The ground-state spin of spins 1/2 and 2 on a pair of 5-rings joined through a linking site

Sites 1, 3, 4, 6, 8, 9 have spin s = 2; sites 2, 5, 7, 10, 11 have spin s = 1/2. H = Σ J Sᵢ·Sⱼ over 12 bonds:
J = 2 on 1–11, 6–11
J = 1 on 1–2, 1–5, 2–3, 3–4, 4–5, 6–7, 6–10, 7–8, 8–9, 9–10
Without diagonalizing, which total spin from 1/2 to 29/2 has the least energy E(S)? M is the total Sᶻ.

Bounds are rounded outwards (lower ones down, upper ones up). Differences and the percentage come from the printed bounds.

Lieb–Mattis fails on the loop 1–2–3–4–5–1, with its 5 antiferromagnetic bonds. A best collinear state turns 2, 4, 7, 9, 11 down and frustrates 1–5, 6–10, for an energy −20 + 2×2 = −16 and |M| = 7/2. Others tie with it at |M| = 3/2 and 5/2.

S(A) sums the spins on the sites A, and a ⊗ b → c gives the sizes of two spins and of their sum. In a coupled state Sᵢ acts as gᵢS(A) (projection theorem), with g = 1 at first. Joining A to B adds the energy K times the product S(A)·S(B), where K = Σ J gᵢgⱼ over the bonds between them:
  Align S(2,5) to 1: g = 1/2.
  Align S(7,10) to 1: g = 1/2.
  S₃ with S₄, 2 ⊗ 2 → 0: product (0 − 6 − 6)/2 = −6, K = 1, energy −6.
  S₈ with S₉, 2 ⊗ 2 → 0: product (0 − 6 − 6)/2 = −6, K = 1, energy −6.
  S₆ with S(7,10), 2 ⊗ 1 → 1: product (2 − 6 − 2)/2 = −3, K = 2×1×(1/2) = 1, energy −3; g scales by (6 − 3)/2 = 3/2 and −1/2.
  S₁ with S(2,5), 2 ⊗ 1 → 1: product (2 − 6 − 2)/2 = −3, K = 2×1×(1/2) = 1, energy −3; g scales by (6 − 3)/2 = 3/2 and −1/2.
  S(1,2,5) with S(6,7,10), 1 ⊗ 1 → 2: product (6 − 2 − 2)/2 = 1, K = 0, energy 0; g scales by 1/2 and 1/2.
  S(1,2,5,6,7,10) with S₁₁, 2 ⊗ 1/2 → 3/2: product (3.75 − 6 − 0.75)/2 = −1.5, K = 2×2×(3/4) = 3, energy −4.5.
So min E ≤ −2×6 − 2×3 − 4.5 = −22.5, with S = 3/2 carried by S(1,2,5,6,7,10,11). A matrix-product state certifies E(3/2) ≤ −23.725. Any sector with a lower bound above that is out.

Split H − (12/7)M into solvable pieces, whose minima add up to a lower bound. M′ is a piece's own M:
  (5/14) S₂·S₃ is least at 1/2 ⊗ 2 → 3/2: (5/14)×(−3/2) = −15/28; likewise S₄·S₅, S₇·S₈ and S₉·S₁₀
  (3/7) S₃·S₄ − (6/7)M′ is least at 2 ⊗ 2 → 1: (3/7)×(−5) − (6/7)×1 = −3; likewise S₈·S₉
  (3/7) S₁·S(2,5) − (6/7)M′ is least at 2 ⊗ 1 → 1: (3/7)×(−3) − (6/7)×1 = −15/7; likewise S₆·S(7,10)
  (3/14) S₁·S(2,11) − (3/7)M′ is least at 2 ⊗ 1 → 1: (3/14)×(−3) − (3/7)×1 = −15/14; likewise S₁·S(5,11), S₆·S(7,11) and S₆·S(10,11)
  (5/14) S₂·S(1,3) is least at 1/2 ⊗ 4 → 7/2: (5/14)×(−5/2) = −25/28; likewise S₅·S(1,4), S₇·S(6,8) and S₁₀·S(6,9)
  (2/7) S₃·S(2,4) − (3/7)M′ is least at 2 ⊗ 5/2 → 1/2: (2/7)×(−7) − (3/7)×(1/2) = −31/14; likewise S₄·S(3,5), S₈·S(7,9) and S₉·S(8,10)
  (11/7) S₁₁·S(1,6) is least at 1/2 ⊗ 4 → 7/2: (11/7)×(−5/2) = −55/14
Bonds in several pieces get their full J: 3/7 + 5/14 + 3/14 = 1 on 1–2; 11/7 + 2×3/14 = 2 on 1–11; 2×5/14 + 2/7 = 1 on 2–3; 3/7 + 2×2/7 = 1 on 3–4 (and bonds equivalent by symmetry). The pieces' fields total 6/7 + 2×3/7 = 12/7 on 1…10; 4×3/7 = 12/7 on 11. The sum is −4×15/28 − 2×3 − 2×15/7 − 4×15/14 − 4×25/28 − 4×31/14 − 55/14 = −463/14, so at M = S, E(S) ≥ −463/14 + (12/7)S. That reaches −23.725 at S ≈ 5.45, and excludes S ≥ 11/2.

A moment bound minimizes ⟨H⟩ requiring only ⟨O†O⟩ ≥ 0 for spin polynomials O of a given degree (at degree 3, scalars and vectors on connected sites), and that S² acts as S(S+1) in the moments used. Optimality adds two facts about a sector's lowest state: ⟨[H, Sᵢ·Sⱼ×Sₖ]⟩ = 0, and ⟨[O, [H, O]]⟩ ≥ 0 for O = Σ c Sᵢ·Sⱼ. Certified bounds on E(S) (costs are for S = 3/2), with a dash where one wasn't run:
S | multiplets | degree 1 (15 moments, <0.1 s) ≥ | degree 2 (245, 0.1 s) ≥ | + optimality (245, 0.3 s) ≥ | + degree 3 (470, 0.5 s) ≥ | trial ≤
1/2 | 3540 | −32.048 | −22.879 | −22.774 | −22.650 | −22.441
3/2 | 6420 | −32.723 | −23.893 | −23.803 | −23.737 | −23.725
5/2 | 8180 | −32.806 | −24.091 | −23.979 | −23.730 | −23.583
7/2 | 8660 | −32.345 | −23.645 | – | – | −23.470
9/2 | 8005 | −31.345 | −22.572 | – | – | –
The spins not listed are already excluded.

Degree 1 removes none; degree 2 removes S = 1/2, 7/2 and 9/2; optimality removes none; degree 3 removes none. E(3/2) is enclosed to 0.012 (0.051% of 23.725). The bounds don't decide between S = 3/2 and 5/2. The trial energy for S = 5/2 is 0.142 above that for 3/2, and E(5/2) is enclosed to 0.147.

Uncertified mean ⟨Sᶻᵢ⟩ at M = S = 3/2 in the last relaxation (trial state in brackets): 1.44 (1.45) on {1,6}, −0.24 (−0.24) on {2,5,7,10}, −0.04 (−0.04) on {3,4,8,9}, −0.30 (−0.30) on {11}. Over all sites they add up to M, apart from rounding.